Relaxation rate of a birth–death process with cooperatively repressed production

A count n = 0, 1, 2, … rises by one at rate b(n) = 100/(n² + 25) (cooperatively repressed production) and falls by one at rate d(n) = 0.5n + 8n/(n + 4) (decay + Michaelis–Menten removal). Bound the generator's gap Δ, with no cut-off on n.

Bounds are rounded outwards (lower ones down, upper ones up), and the constant B in Hardy's inequality is rounded up. Percentages come from the printed bounds.

For any observable f, the differences f(n+1) − f(n) decay under a tridiagonal matrix whose row n is −d(n), a(n) = b(n) + d(n+1), −b(n+1). Constants drop out, so its lowest level is Δ. A positive trial vector with successive ratios v(n) gives Chen's Barta-type bound Δ ≥ inf κ(n), κ = a(n) − d(n)/v(n−1) − b(n+1)v(n).
With v = 1, κ = (n⁶ + 11n⁵ + 153n⁴ + 1077n³ + 9184n² + 19850n + 58600)/[2(n + 5)(n + 4)(n² + 25)(n² + 2n + 26)], and runs 2.25, 1.96, 1.77, 1.57, 1.38, 1.22, …. Its infimum is the limit n → ∞, so Δ ≥ 1/2.
With v = 9/8, κ = (n⁷ + 36n⁶ + 300n⁵ + 2677n⁴ + 14668n³ + 93781n² + 193025n + 414900)/[18(n + 5)(n + 4)(n² + 25)(n² + 2n + 26)], and runs 1.773, 1.767, 1.809, 1.816, 1.800, 1.783, …. Its least value is at n = 1, so Δ ≥ 1.76.

From π(n+1)/π(n) = b(n)/d(n+1), the equilibrium π runs 0.137, 0.261, 0.274, 0.191, 0.094, 0.033, 0.0085, …, with median 2. Hardy's inequality gives Δ ≥ 1/(4B), where B is the largest product of a tail's probability and the resistance Σ1/(πb) between it and the median. From the unrounded π, the largest on each side are 0.398 × 0.997 for n ≤ 1 and 0.137 × 2.84 for n ≥ 4. So Δ ≥ 1/(4 × 0.397) ≥ 0.629.

To force κ ≥ x, take p(n) = b(n+1)v(n) from the pivots p(n) = a(n) − x − b(n)d(n)/p(n−1). Long values of b, d and a are shown to five digits, but used unrounded:
n | b | d | a | p at x = 1.79, rounded down | at 1.8, up
0 | 4 | 0 | 6.1 | 4.31 | 4.3
1 | 50/13 | 2.1 | 293/39 | 3.848 | 3.835
2 | 100/29 | 11/3 | 3401/406 | 3.301 | 3.28
3 | 50/17 | 69/14 | 152/17 | 2.759 | 2.722
4 | 100/41 | 6 | 6925/738 | 2.289 | 2.208
5 | 2 | 125/18 | 9.8 | 1.942 | 1.71
6 | 100/61 | 7.8 | 10.230 | 1.855 | 0.9526
7 | 50/37 | 189/22 | 1186/111 | – | −3.302
As p(6) ≥ (4/3)b(7), continue with v = 4/3. Then κ(7 + j) − 1.79 ≥ (75j⁷ + 4926j⁶ + 136278j⁵ + 2094184j⁴ + 19429141j³ + 109988610j² + 354914938j + 497291352)/[600(j + 12)(j + 11)(j² + 14j + 74)(j² + 16j + 89)] ≥ 0, so Δ ≥ 1.79. The pivot −3.302 shows that a finite block has a level at or below 1.8, so Δ ≤ 1.8.

The same two tests, with x optimized:
pivots kept | tail v | Δ ≥ | Δ ≤ | width over the best upper bound | seconds
2 | 9/8 | 1.768 | 3.88 | 118% | 0.3
3 | 9/8 | 1.776 | 2.80 | 57% | 0.3
5 | 8/7 | 1.7908 | 1.97 | 10% | 0.3
6 | 8/7 | 1.79327 | 1.847 | 3.0% | 0.3
8 | 9/8 | 1.79425 | 1.7965 | 0.13% | 0.3
9 | 9/8 | 1.79425 | 1.79456 | 0.017% | 0.3
11 | 10/9 | 1.79425 | 1.79426 | <0.001% | 0.3

So 1.79425 ≤ Δ ≤ 1.79426, a width of under 0.001% of the upper bound. Hardy reaches 35% of that bound, and v = 9/8 reaches 98%. The test function n has ⟨b⟩/Var n ≈ 3.37/1.86, about 1.01 times that bound (uncertified).